Temple and Schur bounds for Fe₄ as a sulfide-bridged cubane

Sites 1, 3, 4 are Fe²⁺ (s = 2); site 2 is Fe³⁺ (s = 5/2). H = Σ J Sᵢ·Sⱼ over 6 bonds (model values, cm⁻¹):
J = 200 on 2–3
J = 170 on 2–4
J = 150 on 1–2
J = 60 on 1–3
J = 50 on 1–4, 3–4
Bound E(S), the lowest energy of total spin S, and find the ground state's spin.

Bounds are rounded outwards (lower ones down, upper ones up), and the squared elements w and the terms of Schur's sum are rounded up. Errors and differences come from the printed numbers.

With S(…) summing spins, H is H₀ = 60 S₁·S₃ + 50 S(1,3)·S₄ + 170 S(1,3,4)·S₂ plus V = −20 S₁·S₂ + 30 S₂·S₃. If S(1,3) and S(1,3,4) have spins a and b, H₀ has Kambe's levels ε = 5 a(a+1) − 60 b(b+1) + 85 S(S+1) − 1253.75. Piece by piece,
  −20 S₁·S₂ ≥ −20×2×(5/2) = −100
  30 S₂·S₃ ≥ −30×2×(5/2 + 1) = −210
So V ≥ −100 − 210 = −310.

By Weyl, a sector's nth level is at least its nth ε − 310; ρ is this bound for n = 2. Its first Kambe state has ⟨H⟩ = η ≥ E, where each bond of V adds J × projection factors × the dot product of the groups it joins. V's squared elements w to other states follow from 6j symbols, and only nonzero ones are listed. Temple gives E ≥ η − Σw/(ρ − η) if η < ρ. The Schur complement gives E ≥ L if L < ρ and Σ w/(ε − 310 − L) ≤ η − L.

S = 7/2, 18 multiplets: (a, b) = (4, 6) at ε = −2335, (3, 5) at −1655, (4, 5) at −1615, (2, 4) at −1085, …
  η = −2335 − 20×(1/3)×(−35/2) + 30×(1/3)×(−35/2) = −7180/3, between −2393.334 and −2393.333, and ρ = −1965.
  To (3, 5) at −1655: w = (−20 − 30)²×455/264 < 4309
  To (4, 5) at −1615: w = (−20 + 30)²×455/792 < 57.45
  Temple: E ≥ −2393.334 − 4366.45/428.333 ≥ −2403.53.
  Schur: L = −2403.29 works, as 4309/438.29 + 57.45/478.29 ≤ 9.832 + 0.121 = 9.953 ≤ 9.956.

S = 5/2, 18 multiplets: (a, b) = (3, 5) at ε = −2250, (4, 5) at −2210, (2, 4) at −1680, (3, 4) at −1650, …
  η = −2250 − 20×(3/10)×(−15) + 30×(3/10)×(−15) = −2295, and ρ = −2520.
  To (4, 5) at −2210: w = (−20 − 30)²×3/4 = 1875
  To (2, 4) at −1680: w = (−20 − 30)²×55/21 < 6548
  To (3, 4) at −1650: w = (−20 + 30)²×11/24 < 45.84
  To (4, 4) at −1610: w = (−20 − 30)²×1/168 < 14.89
  Temple fails, as η ≥ ρ.
  Schur: L = −2528.48 works, as 1875/8.48 + 6548/538.48 + 45.84/568.48 + 14.89/608.48 ≤ 221.109 + 12.161 + 0.081 + 0.025 = 233.376 ≤ 233.48.

S = 3/2, 15 multiplets: (a, b) = (2, 4) at ε = −2105, (3, 4) at −2075, (4, 4) at −2035, (1, 3) at −1645, …
  η = −2105 − 20×(1/4)×(−25/2) + 30×(1/4)×(−25/2) = −2136.25, and ρ = −2385.
  To (3, 4) at −2075: w = (−20 − 30)²×125/56 < 5580.36
  To (1, 3) at −1645: w = (−20 − 30)²×81/32 < 6328.13
  To (2, 3) at −1625: w = (−20 + 30)²×135/448 < 30.134
  To (3, 3) at −1595: w = (−20 − 30)²×9/392 < 57.398
  Temple fails, as η ≥ ρ.
  Schur: L = −2406.77 works, as 5580.36/21.77 + 6328.13/451.77 + 30.134/471.77 + 57.398/501.77 ≤ 256.33257 + 14.00742 + 0.06388 + 0.1144 = 270.51827 ≤ 270.52.

Diagonalization certifies −2399.5224 ≤ E(7/2) ≤ −2399.5223. Errors from that upper end, relative to η − E ≈ −2393.333 + 2399.5223 = 6.1893, with Schur and Ritz keeping the lowest Kambe states exactly:
  Weyl: ≥ −2645 (3966%)
  Temple: ≥ −2403.53 (65%)
  1 state: ≥ −2403.29 (61%), ≤ −2393.333 (100%)
  2 states: ≥ −2399.564 (0.67%), ≤ −2399.40 (2.0%)
  3 states: ≥ −2399.550 (0.45%), ≤ −2399.430 (1.5%)
  5 states: ≥ −2399.5226 (<0.01%), ≤ −2399.5212 (0.018%)
Second-order perturbation theory, −2393.333 − 4309/680 − 57.45/720 ≈ −2399.75, is too low by 3.7% of η − E.

For other spins Weyl gives E(1/2) ≥ −2210 from (1, 3), E(9/2) ≥ −1880 from (4, 6), E(11/2) ≥ −945 from (4, 6), and no less for the rest. That leaves S = 3/2, 5/2 and 7/2 open. With every sector diagonalized, E(7/2) ≤ −2399.5223 and any other spin has E ≥ −2334.908, so 7/2 is lowest, by at least 64.6143 cm⁻¹.